Cutting a C₂₄H₁₈ hydrocarbon with four hexagons into fragments: lower bounds in the Hubbard model

The molecule is C₂₄H₁₈, with the SMILES C=CC(=Cc1ccccc1)c1c2ccccc2cc2ccccc12. Its 24 carbons, numbered in that order, have one π orbital each, and the 27 bonds are 1–2–…–10, 11–12–…–24, 3–11, 5–10, 11–24, 12–17 and 19–24. The Hamiltonian is H = −t Σ hᵢⱼ + U Σ nᵢ↑nᵢ↓, where hᵢⱼ = Σσ (c†ᵢσ cⱼσ + h.c.) hops along a bond. Here t = 1 and U = 2, so energies are in units of t.

We bound E₀, the lowest energy of this finite lattice model with 24 π electrons, using interacting pieces of at most six atoms.

Bounds are rounded outwards (lower ones down, upper ones up), unless marked “about”. Gaps and percentages come from the printed numbers.

From above, the best determinant found, which breaks spin symmetry with |n↑ − n↓| up to 0.42, gives −20.739 and a matrix-product state of bond dimension 300 gives E₀ ≤ −22.339, with a hopping energy of −31.0. For a lower bound, put xᵢ = nᵢ − 1 and qᵢ = xᵢ²/2. Since Σxᵢ = 0, the on-site terms equal 2Σqᵢ. If H is cut into pieces, E₀ is at least the sum of their lowest eigenvalues, each taken over all electron numbers N and spins S (Anderson's bound).

Start with the bonds. Each term is shared equally among those of the 27 pieces that contain it. Like pieces share a row.

piece | how many | N, S | energy ≥
−h₁₂ + 2q₁ + q₂ | 1 | 2, 0 | −1.3861
−h₂₃ + q₂ + (2/3)q₃ | 11 | 2, 0 | −1.6263
−h₃,₁₁ + (2/3)(q₃ + q₁₁) | 5 | 2, 0 | −1.6943
−h₆₇ + q₆ + q₇ | 10 | 2, 0 | −1.5616

So E₀ ≥ −1.3861 − 11×1.6263 − 5×1.6943 − 10×1.5616 = −43.3629. The pieces' ground states disagree: ⟨q₂⟩ is 0.162 in {1, 2} but 0.199 in {2, 3} (the symmetry-averaged trial state has 0.165). Moving a little of a term to the piece where it contributes the higher energy raises the sum.

The next table tunes the shares, then adds a free-electron piece that spans the whole graph (its minimum is −Σ|one-electron levels|), and then lets overlapping pieces trade terms Sᵢ·Sⱼ, xᵢxⱼ and longer hops that cancel in the sum. A piece that lies inside a larger one is dropped. A linking piece is a bond that those rings miss, with its neighbours if that makes at most six.

pieces | how many | atoms in each | equal | tuned | free piece | trades | gap/hopping energy | seconds
bonds | 27 | 2 | −43.37 | −43.32 | −29.68 | −29.68 | 24% | 2.9
stars (an atom and its neighbours) | 23 | 3–4 | −27.33 | −25.27 | −25.15 | −25.05 | 8.7% | 5.5
connected triples | 37 | 3 | −29.74 | −28.11 | −26.08 | −25.98 | 12% | 9.0
hexagons with linking pieces | 8 | 5–6 | −26.23 | −25.01 | −24.34 | −23.93 | 5.1% | 15
connected sets of four | 59 | 4 | −30.12 | −24.96 | −24.84 | −23.93 | 5.1% | 29
bonds with all their neighbours | 26 | 4–6 | −27.53 | −24.72 | −24.61 | −23.34 | 3.2% | 46

For the bonds with all their neighbours, the three steps remove 54%, 2% and 24% of the equal shares' gap. Without the free piece, the tuned bonds do worse than simply dropping U, which gives about −32.71.

Here is a whole certificate on the hexagons with linking pieces, with the shares from the column “free piece” rounded. One piece is left with no terms. Copies are images under the symmetries of H. A piece's slack is its mean in the symmetry-averaged trial state less its bound.

piece | copies | N, S | energy ≥ | slack
−h₁₂ − 0.7h₂₃ − 0.3h₃₄ − 0.2h₃,₁₁ + 2(q₁ + q₂) + 1.1q₃ + 0.3q₄ | 1 | 5, 1/2 | −1.969 | 0.071
−0.2h₂₃ − 0.3h₃₄ − 0.4(h₃,₁₁ + h₁₁,₁₂ + h₁₁,₂₄) + 1.1q₃ + 0.3(q₄ + q₁₂ + q₂₄) + 2q₁₁ | 1 | 6, 0 | −1.240 | 0.265
−0.1h₃₄ − 0.8h₄₅ − 0.7(h₅₆ + h₅,₁₀) − 0.2q₃ + 1.4q₄ + 2.3q₅ + 0.1(q₆ + q₁₀) | 1 | 4, 1 or 6, 1 | −1.963 | 0.232
−0.2(h₅₆ + h₅,₁₀) − (h₆₇ + h₇₈ + h₈₉ + h₉,₁₀) − 0.3q₅ + 1.9(q₆ + q₁₀) + 2(q₇ + q₈ + q₉) | 1 | 6, 0 | −3.929 | 0.119
−0.1(h₁₂,₁₇ + h₁₉,₂₄) − 0.4(h₁₇,₁₈ + h₁₈,₁₉) + 0.2(q₁₂ + q₂₄) + 0.8(q₁₇ + q₁₉) + 2q₁₈ | 1 | 5, 1/2 | −0.647 | 0.289
−0.6h₁₂,₁₃ − 0.2h₁₂,₁₇ − 0.9(h₁₃,₁₄ + h₁₅,₁₆) − h₁₄,₁₅ − 0.5h₁₆,₁₇ + 1.5q₁₂ + 2(q₁₃ + q₁₄ + q₁₅ + q₁₆) + 1.2q₁₇ | 2 | 6, 0 | −3.319 | 0.342
−0.1(h₂₃ + h₅₆ + h₅,₁₀ + h₁₃,₁₄ + h₁₅,₁₆ + h₂₀,₂₁ + h₂₂,₂₃) − 0.3h₃₄ − 0.4(h₃,₁₁ + h₁₂,₁₃ + h₂₃,₂₄) − 0.2h₄₅ − 0.6(h₁₁,₁₂ + h₁₁,₂₄ + h₁₇,₁₈ + h₁₈,₁₉) − 0.7(h₁₂,₁₇ + h₁₉,₂₄) − 0.5(h₁₆,₁₇ + h₁₉,₂₀) | 1 | free | −8.072 | 0.458

So E₀ ≥ −1.969 − 1.240 − 1.963 − 3.929 − 0.647 − 2×3.319 − 8.072 = −24.458. The slacks of all copies add up to 2.118, which is this certificate's gap up to rounding, and 32% of that lies in the piece on {12, 13, 14, 15, 16, 17} and its image. The best entry in the table of all the cuts gives −23.34 ≤ E₀ ≤ −22.339.